Lower bounds from spin-reflection positivity for a 16-site piece of the square lattice in the attractive Hubbard model

The sites, with one orbital each, lie on a square grid:

     1       2   3
 4   5   6   7   8
 9  10      11  12  13  14
                    15  16

The 19 nearest-neighbour bonds are 2–3, 4–5–6–7–8, 9–10, 11–12–13–14, 15–16, 1–5, 2–7, 3–8, 4–9, 5–10, 7–11, 8–12, 13–15 and 14–16. The Hamiltonian is H = −Σ tᵢⱼhᵢⱼ + U Σ nᵢ↑nᵢ↓, where hᵢⱼ = Σσ (c†ᵢσ cⱼσ + h.c.) hops along a bond. The hopping tᵢⱼ is −0.3 on the diagonals 1–4, 1–6, 2–6, 2–8, 3–7, 4–10, 5–9, 6–10, 6–11, 7–12, 8–11, 8–13, 12–15, 13–16 and 14–15, and 1 on the other bonds, with U = −1.

E(N) is the lowest energy of this finite lattice model with N electrons. We certify E(4) and its even neighbours.

Bounds are rounded outwards (lower ones down, upper ones up), unless marked ≈. Differences and percentages come from the printed numbers.

Every multiplet of 4 electrons has a state with two of each spin. Its amplitudes form a 120×120 matrix W, indexed by the up and down occupations a and b. H acts as L(W) = TW + WT + D∘W, where T is the one-body operator for two spinless fermions, ∘ multiplies entries and D(a, b) = −a·b. So D is minus a Gram matrix.

Replacing a Hermitian W by |W| can't raise that term and changes no other, so some lowest state has W₀ ⪰ 0 (Lieb). If W ≻ 0 and L(W) ⪰ eW, then E(4) tr(W₀W) = tr(W₀L(W)) ≥ e tr(W₀W). This matrix form of Barta's bound needs only 120×120 factorizations for 14,400 amplitudes. The one-electron levels are −2.105, −1.902, −1.790, −1.253, −1.115, −0.881, −0.682, −0.395, −0.293, −0.147, 0.379, 0.896, 1.034, 2.326, 2.696 and 3.231. W = 1 has L(W) = 2T − 2, so the lowest two give e ≈ 2×(−4.007) − 2 = −10.014. The best determinant found gives −8.44610 and a converged Lanczos vector −8.52727. Errors below are measured from the latter, as shares of the correlation energy between the two, 0.08117.

The matrix exp(−βT) is a number-projected BCS state, and multiplying its entries by exp(−gD), a Gutzwiller factor, keeps it positive. With tr W² = 1 and δ = 10⁻⁷ added to the diagonal, the largest e and the Rayleigh quotient bracket E(4) (a dash is below −100):

β | g = 0 | g = 0.05 | g = 0.1 | g = 0.2 | g = 0.3
0.3 | [−9.26, −5.7] | [−9.28, −5.6] | [−9.30, −5.5] | [−9.35, −5.2] | [−9.39, −5.0]
0.5 | [−9.02, −6.7] | [−9.04, −6.6] | [−9.07, −6.5] | [−9.11, −6.3] | [−9.16, −6.1]
0.7 | [−15.6, −7.3] | [−8.91, −7.2] | [−8.92, −7.1] | [−8.96, −7.0] | [−9.01, −6.8]
1.5 | [–, −8.15] | [−28, −8.15] | [−10.6, −8.15] | [−8.71, −8.09] | [−8.75, −7.99]
3 | [–, −8.36] | [−37, −8.39] | [−18.0, −8.41] | [−10.9, −8.41] | [−9.7, −8.38]
10 | [–, −8.40] | [−62, −8.432] | [−46, −8.453] | [−40, −8.471] | [−39, −8.454]

The best lower bound here, at β = 1.5 and g = 0.2, errs by 225%, and the best upper bound, at β = 10 and g = 0.2, by 69%. The latter state's own lower bound is worse than that of W = 1. Lanczos vectors grown from W = 1 needn't be positive, so δ is tuned for their lower bounds.

steps | least eigenvalue of W | δ | E(4) ≥ | error | E(4) ≤ | error
4 | −0.04 | 0.1 | −9.10 | 706% | −7.294 | >1000%
8 | −0.02 | 0.1 | −8.76 | 287% | −8.364 | 201%
12 | −0.01 | 0.1 | −8.81 | 348% | −8.476 | 63%
16 | −0.004 | 0.03 | −9.31 | 964% | −8.507 | 25%
24 | −0.001 | 0.01 | −8.87 | 422% | −8.5251 | 2.7%
32 | −10⁻⁴ | 0.001 | −8.588 | 75% | −8.52725 | 0.025%

After 97 Lanczos steps, W's eigenvalues begin 0.976, 0.133, 0.089, 0.083 and 0.067. With δ = 10⁻⁷ it proves −8.52729 ≤ E(4) ≤ −8.52727, in 0.1 s. Other sectors go the same way.

N | size of W | free electrons | E(N) ≥ | E(N) ≤ | E(N) − E(N − 2)
2 | 16 | −4.210 | −4.4191 | −4.4190 | –
4 | 120 | −8.014 | −8.5273 | −8.5272 | [−4.1083, −4.1081]
6 | 560 | −11.594 | −12.4609 | −12.4608 | [−3.9337, −3.9335]

So at N = 4 the next pair costs 0.1744 to 0.1748 more than the last, against 0.224 for free electrons.